Searching for the best lower bound from a fixed number of operators: 7 electrons in 5 orbitals of CH₂=CHCH₂···H···SH with H1 1.32 Å from C2 and 1.56 Å from S

The reacting complex CH₂=CHCH₂···H···SH, with H1 1.32 Å from C2 and 1.56 Å from S, in a straight line. We keep 7 electrons in 5 localized ROHF/cc-pVDZ orbitals of the doublet, and freeze the other 34. Filled in the mean field: 1 = s(S), 2 = σ(H1–C2), 3 = p(S). Half filled: 4 = p′(S). Empty: 5 = σ*(H1–C2).

Let a_p and b_p remove an up and a down electron from orbital p, and E_pq = a_p†a_q + b_p†b_q. Then H = Σ h_pq E_pq + ½ Σ (pq|rs) (E_pq E_rs − δ_qr E_ps) is defined by these rounded integrals, with h_pq = h_qp and (pq|rs) = (qp|rs) = (rs|pq). Any others are set to zero. That can drop small repulsion integrals, apart from their mean field, which we add to h. With that and the rounding, this H is only a model of the active space. Energies are in millihartree.
h11 = −3144, h22 = −2431, h33 = −2709, h44 = −2626, h55 = −1902, h12 = −123, h13 = 121, h15 = 112, h23 = 208, h25 = −284, h35 = −20
(11|11) = 561, (11|22) = 260, (11|33) = 466, (11|44) = 469, (11|55) = 319, (22|22) = 616, (22|33) = 273, (22|44) = 235, (22|55) = 567, (33|33) = 476, (33|44) = 423, (33|55) = 329, (44|44) = 479, (44|55) = 282, (55|55) = 590
(12|12) = 5, (13|13) = 92, (14|14) = 91, (15|15) = 22, (23|23) = 16, (25|25) = 142, (34|34) = 26, (35|35) = 45, (45|45) = 6
(11|12) = 11, (11|13) = −7, (11|15) = −53, (11|23) = −13, (11|25) = 61, (11|35) = 45, (22|12) = −11, (22|13) = −61, (22|15) = 33, (22|23) = −23, (22|25) = −8, (22|35) = −88, (33|12) = 17, (33|13) = 3, (33|15) = −22, (33|23) = −14, (33|25) = 68, (33|35) = 40, (44|12) = 9, (44|15) = −41, (44|23) = −8, (44|25) = 50, (44|35) = 45, (55|13) = −70, (55|15) = 24, (55|23) = −37, (55|25) = 44, (55|35) = −83
(12|23) = −6, (12|25) = 22, (13|15) = 13, (13|23) = 23, (13|25) = −18, (13|35) = 25, (14|34) = 4, (14|45) = −16, (15|25) = −5, (15|35) = −18, (23|25) = −38, (23|35) = 15, (25|35) = −9, (34|45) = 6

E₀ is the lowest energy of this finite-basis H for 7 electrons with total spin 1/2. ⟨H⟩ is linear in the moments γ_pq = ⟨E_pq⟩ and Γ(pq|rs) = ⟨E_pq E_rs⟩ − δ_qr γ_ps, the spin-free one- and two-electron reduced density matrices (RDMs). As H is real, we can take the state to be real, with γ_pq = γ_qp and Γ(pq|rs) = Γ(rs|pq) = Γ(qp|sr). Minimizing ⟨H⟩ over all values of the moments that meet a chosen set of necessary conditions is a semidefinite program, and gives a lower bound (the variational 2-RDM method, or bootstrap).

Our operators are the excitations E_pq, the triplet excitations M_pq = √6 b_p†a_q, the singlet pairs S_pq = b_q a_p + b_p a_q, the triplet pairs T_pq = √6 a_q a_p, the hole pairs S† and T†, and c_p = √2 a_p and c†. The square roots only clear fractions. Averaging a state over all directions of its spin leaves γ and Γ unchanged, so we always do so, for trial states too. Then γ and Γ determine the averages of our operators' products. Normal ordering gives
⟨E_pq†E_rs⟩ = δ_pr γ_qs + Γ(qp|rs)
⟨M_pq†M_rs⟩ = 3δ_pr γ_qs − Γ(qp|rs) − 2Γ(qs|rp)
⟨S_pq†S_rs⟩ = Γ(pr|qs) + Γ(ps|qr)

The N-representability conditions that we impose are:
- Sum rules, two for the number of electrons and one for the total spin: Σ γ_pp = 7, Σ_r Γ(pq|rr) = 6γ_pq and Σ Γ(pq|qp) = −12.
- Box bounds: 0 ≤ γ_pp ≤ 2, 0 ≤ Γ(pp|qq) ≤ 4, and any other γ is within ±1 and Γ within ±2.
- ⟨A†A⟩ ≥ 0 for each single operator A above.
- The square O†O has ⟨O†O⟩ ≥ 0 for every real combination O of the operators in a chosen basis, so that their moment matrix ⟨A†B⟩ is positive semidefinite. It has a block for each type of operator, and the constant 1 counts as type E. Complete blocks give the P (S, T), Q (S†, T†) and G (E, M) conditions.

This H is small enough to diagonalize, so we do that first. To make a trial state, we take the main kets of the exact lowest state, and optimize and round their amplitudes. This trial state, which we don't normalize, gives an upper bound. In its kets, pq creates the singlet pair a_p†b_q† + a_q†b_p†, pp creates a_p†b_p†, and a lone p creates a_p†.
ψ = 200|11 22 44 3⟩ + 100|11 33 44 2⟩ − 26|22 33 44 1⟩ − 19|11 44 55 3⟩ − 18|11 35 44 2⟩ − 17|11 33 44 5⟩ + 8|15 33 44 2⟩ − 4|11 25 44 3⟩ − 3|11 44 55 2⟩ + 3|22 35 44 1⟩ − 2|11 22 44 5⟩ − 2|13 22 44 5⟩ − 2|22 44 55 3⟩ + 2|33 44 55 1⟩ + |23 44 55 1⟩ + |25 33 44 1⟩
Its energy is U ≈ −11683.425, and its correlation energy, counted from the determinant of its most occupied natural orbitals, is 23. The orbitals hold 1.98, 1.77, 1.21, 2.00 and 0.03 electrons, each rounded separately. By the gap we mean U minus the lower bound, and by a gain or loss a rise or fall of the lower bound. We also solve with complete blocks beforehand, and use that bound and E₀ to judge our progress and decide when to stop.

We start with the operators that come nearest to annihilating ψ, those whose ⟨A†A⟩ in ψ is under 0.2 times its average over all states with this number and spin:
Block E: E12, E13, E14, E15, E25, E35, E41, E42, E43, E45, E55
Block M: M11, M12, M13, M14, M15, M25, M35, M41, M42, M43, M44, M45, M55
Block S: S15, S25, S35, S45, S55
Block S†: all but S25†, S35† and S55†
Block T: T15, T25, T35, T45
Block T†: all but T25† and T35†
Block c: c5
Block c†: c1†, c4†
The bound is then −14482.

We may add 13 operators, and want the smallest gap. We first choose them greedily. At each step we look for single operators or small groups that would rule out the current minimizer, and shortlist them, mainly by cheap estimates that use ψ. We try each candidate by solving again, and keep the one that raises the bound most per operator. Those that we show or work through are picked afterwards: the winner, and a sample that favours large gains and violations. Choices are made before rounding, and ties or very near ties are broken arbitrarily. Gains, losses and computed bounds follow from the rounded gaps, so a very small gain or loss shows as zero. Moments, matrix entries, weights and other diagnostics are each rounded from unrounded values, so they can disagree in the last digits, or show as zero when small. Numbers are computed in floating point unless they are called proved. Proved bounds are rounded outwards, and the windows between them come from the printed numbers, as do percentages. By the minimizer we mean the optimal moments, taken near their analytic centre if they aren't unique.

The dual solution is a certificate: it writes ⟨H⟩ as the bound plus nonnegative terms, such as weighted squares. A term's slack is its value in ψ, so the slacks add up to the gap and show where the bound, or ψ, falls short. In a tight certificate, an operator's square can therefore have a large weight only if the operator nearly annihilates ψ. A certificate's split into squares isn't unique, so squares that we quote in different places can come from different splits. In tables, O combines the new operators, and perhaps some already in the basis, so that its square has a negative average at the minimizer.

Step 1. The gap is 2799. We try 51 candidates, and show 9.
Slack in each block or other part of the certificate, leaving out any that rounds to zero: box bounds 2647, single operators 123, E 1, M 6, S† 14, T† 8.
The off-diagonal moments that lower the minimizer's energy most, relative to ψ, are Γ(22|35) = 2 (−0.08 in ψ; coefficient −176 in ⟨H⟩, counting every term with this moment), Γ(25|33) = −2 (−0.03 in ψ; coefficient 136 in ⟨H⟩) and Γ(25|25) = −2 (−0.15 in ψ; coefficient 142 in ⟨H⟩).
add | O | ⟨O†O⟩ | in ψ | gain
E44 | E12 − 0.8 E44 | −2.6 | 2.4 | 217
M22 | M22 + M25 | −12 | 0.5 | 844
M23 | M23 + M25 | −13 | 0.5 | 786
M32 | M25 + M32 | −12 | 2.0 | 404
M34 | M34 − M45 | −12 | 2.4 | 30
S11, S33, S44 | S35 + 0.7 S44 + 0.4 S11 + 0.4 S33 | −11 | 2.6 | 641
S22 | S22 − S25 − S35 | −12 | 2.8 | 530
S25† | S23† − S25† | −8.3 | 0.12 | 1038
S35† | S35† + S44† | −8.0 | 0.79 | 695
We keep S25†, which puts a singlet pair into σ(H1–C2) and σ*(H1–C2).

Step 2. The gap is 1761. We try 50 candidates, and show 8.
Off the diagonal, the energy is lowered most by γ25 = 0.98 (0.00 in ψ; coefficient −568 in ⟨H⟩), Γ(25|25) = −2 (−0.15 in ψ; coefficient 142 in ⟨H⟩) and γ23 = −1.00 (−0.39 in ψ; coefficient 416 in ⟨H⟩).
The minimizer has Γ(34|54) = −2 (0.00 in ψ; coefficient 12 in ⟨H⟩), Γ(44|44) = 0 (2.00 in ψ), Γ(33|55) = 0.02 and Γ(35|53) = 0.01. For O = S35 + S44,
⟨O†O⟩ = [Γ(33|55) + Γ(35|53)] + 2Γ(44|44) + 4Γ(34|54) = 0.03 + 0.00 − 8.00 = −7.97, against 4.0 in ψ.
Adding S44 would constrain Γ(34|54) and Γ(45|45), whose box-bound terms have slack 24 + 12 = 36. It gains 36. The new minimizer satisfies this square mainly by moving Γ(34|54) from −2 to 0.00.
Other candidates:
add | O | ⟨O†O⟩ | in ψ | gain
E23 | E23 + E25 | −4.5 | 0.20 | 382
E52 | E15 − E25 − E52 | −6.0 | 1.5 | 466
M22 | M22 − M35 | −4.5 | 0.69 | 339
M53 | M15 + M25 + M53 | −18 | 3.3 | 228
S22 | S35 − 0.6 S22 | −3.3 | 1.0 | 392
S35† | S35† + S44† | −8.0 | 0.79 | 713
S55† | S11† + S44† + S55† | −12 | 3.8 | 532
We keep S35†, which puts a singlet pair into p(S) and σ*(H1–C2). The operator S35† − 1.9 S25† puts an electron into the combination of orbitals φ3 − 1.9φ2 (where φ_p is orbital p), which already holds 1.97 electrons. So its square averages to only 0.018 in ψ, against 0.79 for S35† alone. The new certificate has S35† in the square of S25† − 0.61 S35† − 0.35 S33† + 0.15 S22† + …, with weight 211, and its cross terms with S35† supply 258 of the coefficient 416 of γ23 in ⟨H⟩.

Step 3. The gap is 1048. We try 51 candidates, and show 8.
Slack by part: box bounds 1011, E 10, M 7, S 1, S† 17, T 1, T† 1.
Terms with most slack, taking at most one from each block: 142(2 + Γ(25|25)) has 263; 87(2 + Γ(11|35)) has 162; 59(2 − Γ(15|33)) has 115.
Off the diagonal, the energy is lowered most by γ25 = 1.00 (0.00 in ψ; coefficient −568 in ⟨H⟩), Γ(25|25) = −2 (−0.15 in ψ; coefficient 142 in ⟨H⟩) and Γ(11|35) = −2 (−0.15 in ψ; coefficient 90 in ⟨H⟩).
The minimizer has Γ(15|25) = 2 (0.00 in ψ; coefficient −10 in ⟨H⟩) and Γ(15|15) = −2 (−0.02 in ψ; coefficient 22 in ⟨H⟩). For A = M15, B = M25 and C = M51,
⟨A†A⟩ = 3γ55 − 2Γ(11|55) − Γ(15|51) = 0.01
⟨A†B⟩ = −2Γ(12|55) − Γ(15|52) = −0.02, ⟨B†B⟩ = 3γ55 − 2Γ(22|55) − Γ(25|52) = 0.07
⟨A†C⟩ = −3Γ(15|15) = 6, ⟨B†C⟩ = −3Γ(15|25) = −6, ⟨C†C⟩ = 3γ11 − 2Γ(11|55) − Γ(15|51) = 5.59
So O = A − B − C has ⟨O†O⟩ = −18, against 5.9 in ψ.
Adding M51 would constrain Γ(15|35), Γ(15|15) and Γ(15|25), whose box-bound terms have slack 72 + 44 + 20 = 136. It gains 120.
Other candidates:
add | O | ⟨O†O⟩ | in ψ | gain
E52 | E12 + E13 − E52 | −6.0 | 1.8 | 412
M53 | M53 + 0.8 M15 + 0.8 M25 | −16 | 3.4 | 376
S33 | S33 + S55 | −7.9 | 0.84 | 205
S55† | S13† − S44† − S55† | −13 | 3.9 | 558
T13 | T35 + 0.7 T13 | −3.9 | 1.7 | 215
T35† | T13† + 0.7 T35† | −4.2 | 1.1 | 214
c2†, c3†, c5† | c2† − 0.6 c3† + 0.6 c5† | −1.4 | 0.69 | 11
We keep S55†, which puts a singlet pair into σ*(H1–C2).

Step 4. The gap is 490. We try 45 candidates, and show 10.
Off the diagonal, the energy is lowered most by Γ(11|35) = −1.89 (−0.15 in ψ; coefficient 90 in ⟨H⟩), Γ(35|44) = −1.89 (−0.15 in ψ; coefficient 90 in ⟨H⟩) and Γ(15|22) = −2 (0.02 in ψ; coefficient 66 in ⟨H⟩).
The minimizer has γ35 = −0.95 (−0.08 in ψ; coefficient −40 in ⟨H⟩), γ33 = 0.97, γ55 = 0.10, Γ(22|33) = 1.85, Γ(22|35) = −0.76, Γ(22|55) = 0.11, Γ(23|32) = −0.95, Γ(23|52) = −0.18 and Γ(25|52) = 0.02. For O = M25 + 0.9 M23,
⟨O†O⟩ = [3γ55 − 2Γ(22|55) − Γ(25|52)] + 0.81[3γ33 − 2Γ(22|33) − Γ(23|32)] + 1.8[3γ35 − 2Γ(22|35) − Γ(23|52)] = 0.06 + 0.13 − 2.07 = −1.88, against 0.39 in ψ.
Adding M23 gains 120.
Other candidates:
add | O | ⟨O†O⟩ | in ψ | gain
E31 | E35 + 0.8 E31 | −2.5 | 0.48 | 229
E33 | E35 + 0.8 E33 | −2.6 | 0.84 | 288
M21 | M21 − M25 | −3.7 | 0.67 | 209
M22 | M15 + M22 | −3.9 | 0.63 | 264
S13 | S15 + 0.6 S13 | −0.69 | 0.38 | 72
T12 | T25 − 0.5 T12 | −2.5 | 1.4 | 227
T13 | T35 + 0.7 T13 | −4.0 | 1.7 | 249
T25† | T12† − T25† | −8.0 | 0.54 | 379
T35† | T13† + 0.7 T35† | −4.2 | 1.1 | 293
We keep T25†, which puts a triplet pair into σ(H1–C2) and σ*(H1–C2).

Steps 5 to 11, showing only what we keep:
step | gap | add | O | ⟨O†O⟩ | in ψ | gain
5 | 110.6 | T35† | T12† − 0.7 T35† | −4.4 | 1.0 | 87.1
6 | 23.53 | S22 | S55 + 0.2 S22 | −0.11 | 0.036 | 9.79
7 | 13.74 | S33 | S35 + 0.9 S55 + 0.5 S33 | −0.16 | 0.093 | 2.97
8 | 10.77 | S23 | S55 + 0.6 S23 + 0.6 S33 + 0.3 S22 | −0.16 | 0.050 | 1.48
9 | 9.29 | E33 | E35 − 0.4 E13 + 0.1 E33 | −0.0027 | 0.0093 | 0.85
10 | 8.44 | E22, E31, E52 | E25 − 0.6 E35 + 0.14 E52 − 0.1 E31 − 0.02 E22 | −0.017 | 0.0055 | 2.12
11 | 6.32 | E53 | E15 − 0.4 E12 + 0.3 E25 − 0.06 E53 | −0.0029 | 0.0035 | 0.77

With 13 operators added, the bound is −11688.98 and the gap is 5.55.

Later choices can make earlier ones redundant, so we next try swaps. We take out each of the added operators in turn, try up to 20 likely others in its place, and list the best of them. For up to seven rounds we make the best swap, unless it gains very little. After the first round, a table may show only the best swap and a random sample of the others.

Swap 1. The gap is 5.55.
take out | gap without it | put in | gap then
E22 | 6.64 | 1 | 5.88
E31 | 6.09 | E32 | 5.45
E33 | 6.88 | 1 | 5.42
E52 | 6.85 | E21 | 6.47
E53 | 6.32 | S13 | 5.80
S22 | 8.54 | E23 | 7.37
S23 | 6.86 | E23 | 5.86
S33 | 6.29 | E23 | 5.59
S25† | 49.5 | E23 | 8.83
S35† | 35.3 | E34 | 11.43
S55† | 69.4 | E51 | 25.96
T25† | 16.53 | E44 | 8.38
T35† | 12.40 | E32 | 6.95
Without E33, the minimizer has Γ(35|53) = −0.0162 (−0.005 in ψ; coefficient 45 in ⟨H⟩), γ35 = −0.0847 (−0.077 in ψ; coefficient −40 in ⟨H⟩), γ22 = 1.7615, γ55 = 0.0416, Γ(22|22) = 1.552, Γ(22|35) = −0.0916, Γ(22|55) = 0.017, Γ(35|55) = 0.0008 and Γ(55|55) = 0.028. For O = E35 − 0.34 E22 − 0.3 E55 + 0.7,
⟨O†O⟩ = [γ55 + Γ(35|53)] + 0.1156[γ22 + Γ(22|22)] + 0.09[γ55 + Γ(55|55)] + 0.49 − 0.68Γ(22|35) − 0.6Γ(35|55) + 1.4γ35 + 0.204Γ(22|55) − 0.476γ22 − 0.42γ55 = 0.9047 (diagonal) − 0.9093 (cross terms) = −0.0046, against 0.0052 in ψ.
We swap E33 for the constant.

Swap 2. The gap is 5.42.
take out | gap without it | put in | gap then
1 | 6.88 | E33 | 5.55
E31 | 6.05 | E21 | 5.35
S25† | 21.13 | E23 | 7.65
S35† | 36.7 | E34 | 12.88
T25† | 8.62 | M52 | 5.70
T35† | 8.94 | M52 | 6.08
We swap E31 for E21.

Swap 3. The gap is 5.35.
Slack by part: E 1.3, S 0.6, S† 1.9, T† 1.6.
Terms with most slack: the square of T25† − 0.49 T35† − 0.24 T23† + 0.17 T12† + … with weight 51 has 1.4; the square of S11† + 0.71 S22† − 0.58 S13† + 0.39 S44† + … with weight 86 has 1.1.
take out | gap without it | put in | gap then
E21 | 6.05 | E11 | 5.42
E22 | 6.90 | E33 | 5.93
S33 | 5.94 | E23 | 5.17
S35† | 91.2 | E31 | 35.4
S55† | 68.9 | E51 | 25.26
T35† | 9.09 | M52 | 6.49
We swap S33 for E23.

Swap 4. The gap is 5.17.
take out | gap without it | put in | gap then
E22 | 7.88 | S33 | 6.44
S23 | 5.48 | E51 | 4.90
S25† | 7.88 | E32 | 5.90
S35† | 87.2 | E31 | 34.8
T25† | 8.21 | M52 | 6.02
T35† | 7.87 | M52 | 6.26
We swap S23 for E51.

Swap 5. The gap is 4.90.
take out | gap without it | put in | gap then
1 | 11.23 | E33 | 5.11
E21 | 5.83 | E11 | 4.96
E22 | 10.18 | E33 | 6.34
E23 | 6.10 | S23 | 5.53
E51 | 5.48 | S23 | 5.17
E52 | 7.51 | S23 | 6.61
E53 | 7.53 | S33 | 6.30
S22 | 6.88 | E32 | 5.60
S25† | 7.41 | E32 | 5.60
S35† | 38.0 | E34 | 14.09
S55† | 24.81 | S44 | 12.96
T25† | 7.63 | M52 | 5.54
T35† | 7.10 | M52 | 5.50
These swaps would gain very little, if anything, so we stop.

A greedy search favours the blocks that it has already opened. So for each block that lacks more than 5 operators at the start, we also try filling it first, and using the others only once it stops gaining. In both stages we undo any last steps that gain little per operator. These are the operators picked, with the gap after each:
Block E first: E33 → 2170; E22 → 1580; E32 and E52 → 554; E53 → 252.8; E51 → 162.8; the constant → 105.8; E23 → 66.2; E54 → 34.2; E21 → 28.15; E34 → 24.62; E31 → 22.08; E11 → 21.46.
Block M first: M22 → 1955; M23 → 1425; M52 → 956; M32 → 554; M53 → 353; M33 → 211.8; M51 → 115.0; M54 → 85.1; M21 → 57.3; M34 → 51.0; M24 → 48.6; M31 → 45.2; S55† → 32.0.
Block S first: S22 → 2269; S33 → 1767; S23 → 1398; S12 → 1135; S13 → 975; S11 → 874; S44 → 838; T35† → 450; T25† → 176.9; S25† → 46.1; S55† → 22.38; S35† → 7.96; E32 → 6.97.
Block T first: T13 → 2637; S25† → 1637; S35† → 833; S55† → 241.0; T25† → 110.5; T35† → 23.53; S22 → 13.74; S33 → 10.77; S23 → 9.29; E33 → 8.44; E22, E31 and E52 → 6.32.
We also try a beam search, with a tighter shortlist. It extends each basis by only its most promising candidates, and keeps the best four such bases of each size, counting those with equal gaps as one. It picks these, with the gap after each: S25† → 1761; S35† → 1048; S55† → 490; T25† → 110.6; T35† → 23.53; S22, S23 and S33 → 9.29; E32 → 8.53; E52 → 7.67; E22, E33 and E53 → 5.45.

We can also work downwards, by completing blocks and then repeatedly dropping the new operators that the certificate needs least, until few enough are left:
blocks completed | new operators | gap with them all | left after pruning | gap
all | 55 | 1.992 | 1, E21, E22, E23, E32, E51, E52, E53, M33, M52, S25†, S35†, S55† | 4.03
We also try completing block E, but even that doesn't beat the greedy choice, so we don't prune it.

The best choice that we kept is the constant, E21, E22, E23, E32, E51, E52, E53, M33, M52, S25†, S35† and S55†, with a gap of 4.03 against the greedy 5.55. It has 6 operators in common with the greedy choice.

Completing every block, which gives all of P, Q and G, would leave a gap of 1.992. Adding the T1 and T2 conditions as well, ⟨O†O + OO†⟩ ≥ 0 for every cubic O, would leave 0.340.

The sum-of-squares certificate for the conditions that we chose, rounded to rational numbers and verified in exact arithmetic, proves E₀ ≥ −11687.46. These are some of its main squares:
weight | operator | slack
227 | E25 − 0.61 E12 − 0.54 E22 + 0.95 + … | 0.77
214 | S13† − 0.14 S12† − 0.11 S22† + 0.1 S35† + … | 0.11
159 | E22 + 0.89 E55 − 0.89 E35 − 1.91 + … | 0.89
136 | S25† − 0.48 S35† + 0.4 S15† + 0.31 S12† + … | 0.24
101 | S23† + 0.74 S15† − 0.09 S12† + … | 0.06
100 | M25 − 0.39 M12 − 0.35 M35 + 0.32 M13 + … | 0.64
Since E25 takes an electron from the nearly empty σ*(H1–C2), it nearly annihilates ψ, and its square averages to only 0.022 there.
Since S13† puts an electron into the nearly full s(S), it nearly annihilates ψ, and its square averages to only 0.0010 there.
The operator S25† − 0.5 S35† puts an electron into the combination of orbitals φ2 − 0.5φ3, which already holds 1.97 electrons. So its square averages to only 0.0043 in ψ, against 0.20 for S25† alone.

With the trial state, we have proved −11687.46 ≤ E₀ ≤ −11683.42, a window of 4.04, or 18% of ψ's correlation energy. Our earlier diagonalization gave E₀ ≈ −11683.73, so the lower bound is off by 3.73 and the upper by 0.31.